The third S level of three bosons on a centre of charge 4, by projecting the repulsion

Three identical spinless bosons of unit mass and charge −1 move around a fixed charge Z = 4. In the continuum and in atomic units, H = Σᵢ(pᵢ²/2 − 4/rᵢ) + Σᵢ<ⱼ 1/rᵢⱼ. The sector S has L = 0 and even parity, with multiplets at E₁ ≤ E₂ ≤ …. Enclose E₃.

Bounds and ranges are rounded outwards (lower ends down, upper ends up), with the blocks' levels rounded down. The shares kept and each step's gap come from the printed numbers.

Without repulsion the orbitals lie at −8/n², and S begins with 1s³ at −24; 1s²2s at −18; 1s²3s at −16.889; 1s²4s at −16.5. So E₃ ≥ −16.889. As Z → ∞ the third level becomes 1s²3s. The hydrogenic Slater integrals of 1s²3s, in units of Z, are F⁰ = 5/8 for 1s²; F⁰ = 815/8192, G⁰ = 189/32768 for 1s3s.

For a projector P on pair functions, Cauchy–Schwarz gives 1/r₁₂ ≥ P(P r₁₂ P)⁻¹P (Bazley). With a single function this replaces ⟨1/r₁₂⟩ by 1/⟨r₁₂⟩. At Z = 4 the three pairs of 1s²3s S are:
pair | number | ⟨1/r₁₂⟩ | ⟨r₁₂⟩ | share kept
1s² S | 1 | F⁰ = 2.500 | 0.5469 | 73%
1s3s S | 2 | F⁰ + G⁰ = 0.4210 | 3.398 | 70%
Summed over pairs, that keeps 2.42 of a repulsion of 3.34.

Let P cover all pairs from 1s–3s, so that a boson outside this set feels no repulsion. Lower all omitted orbitals of each l to the first of them, written for instance ≥4s (Fox). This comparison Hamiltonian splits into blocks. The inner block, with all three in the set, has ten states, starting at −18.380, −14.766 and −14.262. The others have infinitely degenerate levels. Here are the lowest few, one for each symmetry of the core, which is named by its largest component:
1s² S + ≥4s: −14.111 − 8/16 ≥ −14.611
1s + ≥2p, ≥2p: −8.000 − 8/4 − 8/4 ≥ −12.000
The first undercuts −14.262, so E₃ ≥ −14.611.

Next we add hydrogenic shells or compact orbitals r^(l+j) exp(−8r), j = 0, 1, …, whose one-boson levels are also replaced by lower bounds. Compact (1,1) means one s and one p in all. At each step E₃ lies above the lesser of the two block columns, and below full CI in the same orbitals, all verified in interval arithmetic. Gaps are relative to 2.991, the best CI energy's rise above −16.889, and times leave out the integrals and the other moves.
step | added | states | inner block's third level | lowest other block | CI | gap | seconds | other moves tried, and their gaps
1 | 1s–3s | 10 | −14.262 | S + ≥4s at −14.611 | −12.847 | 59% | 0.03 | –
2 | 4s–5s | 35 | −14.368 | S + ≥6s at −14.326 | −13.805 | 19% | <0.01 | compact (1,1): 44%
3 | compact (1,1) | 62 | −14.087 | S + ≥6s at −14.048 | −13.848 | 8.0% | 0.01 | 6s: 19%
4 | compact (2,2,1) | 116 | −13.986 | S + ≥6s at −13.952 | −13.884 | 3.4% | 0.02 | 6s: 7.9%
5 | compact (3,3,2,1) | 224 | −13.953 | S + ≥6s at −13.924 | −13.894 | 2.0% | 0.04 | 6s: 3.4%; 2p: 3.2%
6 | compact (5,4,3,2) | 483 | −13.938 | S + ≥6s at −13.913 | −13.897 | 1.4% | 0.05 | 6s: 2.0%; 2p: 1.9%
7 | compact (7,6,5,4,3) | 1485 | −13.925 | S + ≥6s at −13.902 | −13.898 | 0.90% | 0.1 | 6s: 1.4%; 2p: 1.3%
8 | 2p | 1636 | −13.925 | S + ≥6s at −13.902 | −13.898 | 0.90% | 0.1 | 6s: 0.90%
Step 2 moves the limiting block's ≥4s to ≥6s, worth 8(1/16 − 1/36) = 0.278, and the bound, now set by the inner block, gains 0.243. Thus −13.925 ≤ E₃ ≤ −13.898, from step 8.

These diagnostics are uncertified, and use unrounded values. The last CI state's repulsion of 2.64 comes mainly from the pair symmetries below. The fourth column is the share that the projection misses in each step's own CI state. The last is how far the third inner level, whichever state that then is, falls if this symmetry's repulsion is dropped.
symmetry | pairs | repulsion | missed at steps 1–8 | fall
S | 3.00 | 2.64 | 31%, 19%, 5.0%, 2.5%, 1.8%, 1.4%, 0.95%, 0.93% | 2.96
In all 0.025 is missed, 99.97% of it in S pairs, against a last gap of 0.027. Traces aside, the CI state (in brackets, the inner block's) has 2.998 (2.998) s and 0.002 (0.002) p bosons, and in unscreened orbitals it includes 73% (72%) 1s²4s, 16% (17%) 1s²3s, 7.2% (7.4%) 1s²2s and 1.5% (1.3%) 1s²5s.

The S continuum starts at the lowest S level of two bosons, which a separate calculation puts in [−13.656, −13.655]. So E₃ is bound by 0.242 to 0.270. Step 8's other eigenvalues put E₁ in [−17.356, −17.298] and E₂ in [−14.260, −14.232]. With the inner block's next level in place of its third, the best step gives only E₄ ≥ −13.902, which proves no gap above E₃.

Beyond first order, Δ = E₃ + (19/18)Z² − 0.83551Z lies in [−0.379, −0.351]. Projection and CI at other charges give:
Z = 6 (1s–6s + 25 compact): E₃ in [−33.387, −33.336], Δ in [−0.401, −0.349]
Z = 10 (1s–7s + 25 compact): E₃ in [−97.646, −97.544], Δ in [−0.446, −0.343]